The saturation field of the Hubbard model with correlated hopping on the NbO net

Spin-½ electrons move on an infinite three-dimensional lattice with sites A, B and C in each cell. Each cell's bonds, with the far end's cell offset in brackets, are B–A(1,0,0), C–A(1,0,0), A–B(0,1,0), C–B(0,1,0), A–C(0,0,1), B–C(0,0,1). Each site has four bonds.

  H = Σ_bonds [−t T_ij + κ(X_ij + X_ji)] + Σ_sites U d_i,

with T_ij = Σ_σ (c†_iσ c_jσ + h.c.), n_i = n_i↑ + n_i↓, d_i = n_i↑ n_i↓ and X_ij = Σ_σ (c†_iσ c_jσ + h.c.) n_i,−σ. Here t = 1, κ = 0.2 and U = 6. There is n = 1 electron per site. A field adds −ω times the total Sᶻ. What is the least ω = ω_c at which the state with all spins up is a ground state?

Bounds are rounded outwards (lower ones down, upper ones up), and Lanczos's values of Δ up. Percentages come from the printed bounds.

A lower bound on ω_c. The polarized state cannot hop, and is an eigenstate of H with energy 0 per site. If one flipped spin changes H by Δ, a dilute gas of them wins for ω < −Δ. Apply S⁻_A + S⁻_B + S⁻_C, summed over the cells R with phase exp(ik·R) at k = (π, π, π). Lanczos's recursion from this state has the diagonal elements 0, 6, 6, 6, 6 and squared couplings 10.24, 7.68, 832/75, 11072/975. Two vectors give Δ = 3 − √(9 + 10.24) ≤ −1.3863, and further ones −1.5637, −1.6097 and −1.6243.
A larger basis has every configuration, up to translation, that H reaches in a few steps from a flip within one site. With 135 of them, the lowest Δ is about −1.230 at k = (0, 0, 0), −1.235 at (0, 0, π/2), −1.240 at (0, 0, π), −1.241 at (0, π, π/2), −1.243 at (2π/3, 2π/3, 2π/3), −1.472 at (π, π, π/2) and −1.610 at (π, π, π). At k = (π, π, π) the proved bounds are:
steps | configurations | ω_c is at least
1 | 15 | 1.3863
2 | 51 | 1.5637
3 | 135 | 1.6102
4 | 285 | 1.6249
6 | 843 | 1.6290
The flip can also fall apart. A hole at k = (π, π, π) changes H by at most −4.0000, and a distant down electron at k = (0, 0, 0) by at most 3.6000, so ω_c ≥ 0.4, which is no better.

An upper bound. Spread the terms of one cell of H − ωSᶻ − μ Σ n_i over equivalent places in a cluster operator h. The whole is then a positive sum of symmetric copies of h, so if all spins up is lowest in each, it is an exact ground state. The table has the least ω for which this was proved, with each type of term's total shared equally and with the shares optimized. All sites are equivalent. Sites are named by position, so B100 is site B of cell (1,0,0).
row | sites | bonds | equal weights | optimized | excess over 1.629 | seconds
(a) | A000 C001 | 1 | 4.069 | 4.069 | 150% | <0.1
(b) | A000 B000 C001 | 2 | 3.940 | 3.338 | 105% | <0.1
(c) | A000 B000 C001 B011 | 3 | 4.286 | 2.929 | 80% | <0.1
(d) | A000 B000 C001 B011 A101 | 4 | 4.728 | 2.656 | 63% | 0.1
(e) | A000 B000 C000 C001 B010 A100 | 6 | 2.825 | 2.825 | 73% | 0.4
(f) | A000 B000 A001 C001 B011 A101 | 5 | 4.564 | 2.532 | 55% | 0.9
(g) | A000 B000 C000 C001 B010 B011 A100 | 7 | 3.088 | 2.611 | 60% | 3
(h) | A000 B000 A001 C001 B011 A101 A111 | 6 | 4.558 | 2.441 | 50% | 3

Row (a), with sites numbered from 1 as listed, has bonds 12. At ω = 4.07 and μ = 1.967, take
  h = −6 T_12 + 2.4(X_12 + X_21)/2 + 18(d_1 + d_2)/2 − 5.901(n_1 + n_2)/2 − 12.21(Sᶻ_1 + Sᶻ_2)/2.
All spins up has −12.006. With Sᶻ lower by ½, 1, 3/2, … the lowest levels exceed that by about 0.003, 0.003, 6.11, 12.21. So ω_c ≤ 4.07. The table's 4.069 has a separate certificate, not shown, with less rounded coefficients.

Row (b) has bonds 13 23. At ω = 3.34 and μ = 2.515, take
  h = −6(T_13 + T_23)/2 + 3.178(X_13 + X_23)/2 − 0.778(X_31 + X_32)/2 + 4.594(d_1 + d_2)/2 + 13.406 d_3 − 3.456(n_1 + n_2)/2 − 4.089 n_3 − 5.011(Sᶻ_1 + Sᶻ_2)/2 − 5.009 Sᶻ_3.
All spins up has −12.555. The levels exceed that by about 0.18, 0.003, 1.08, 2.20, 6.77, 10.02. So ω_c ≤ 3.34. The table's 3.338 has a separate certificate.

Row (d) has bonds 13 23 34 35. At ω = 2.66 and μ = 3.712, take
  h = −6(T_13 + T_23 + T_34 + T_35)/4 + 3.611(X_13 + X_23 + X_43 + X_53)/4 − 1.211(X_31 + X_32 + X_34 + X_35)/4 + 5.617(d_1 + d_2 + d_4 + d_5)/4 + 12.383 d_3 − 6.121(n_1 + n_2 + n_4 + n_5)/4 − 5.015 n_3 − 3.994(Sᶻ_1 + Sᶻ_2 + Sᶻ_4 + Sᶻ_5)/4 − 3.986 Sᶻ_3.
All spins up has −15.126. The levels exceed that by about 0.03, 0.003, 0.43, 0.79, 1.21, 1.61, 2.03, 2.45, 6.85, 7.98. So ω_c ≤ 2.66. The table's 2.656 has a separate certificate.

Row (f) has bonds 14 24 35 45 46. At ω = 2.54 and μ = 3.859, take
  h = −3.987(T_14 + T_24 + T_46)/3 − 0.343 T_35 − 1.67 T_45 + 0.55(X_14 + X_24 + X_64)/3 + 0.005 X_35 + 1.374(X_41 + X_42 + X_46)/3 + 0.416 X_45 − 0.001 X_53 + 0.056 X_54 + 3.646(d_1 + d_2 + d_6)/3 − 0.164 d_3 + 11.37 d_4 + 3.148 d_5 − 2.505(n_1 + n_2 + n_6)/3 + 0.082 n_3 − 7.466 n_4 − 1.688 n_5 − 2.361(Sᶻ_1 + Sᶻ_2 + Sᶻ_6)/3 − 0.295 Sᶻ_3 − 3.511 Sᶻ_4 − 1.453 Sᶻ_5.
All spins up has −15.387. The levels exceed that by about 0.002, 0.004, 0.05, 0.22, 0.69, 0.85, 1.36, 1.52, 2.36, 2.70, 6.84, 7.62. So ω_c ≤ 2.54. The table's 2.532 has a separate certificate.

Row (h) is best, and equal weights reach only 2.825. Result: 1.629 ≤ ω_c ≤ 2.441. So no larger complex can lie more than 0.812 per flip below the best of the trial states. The upper bound comes from row (h), by a separate certificate that is not shown.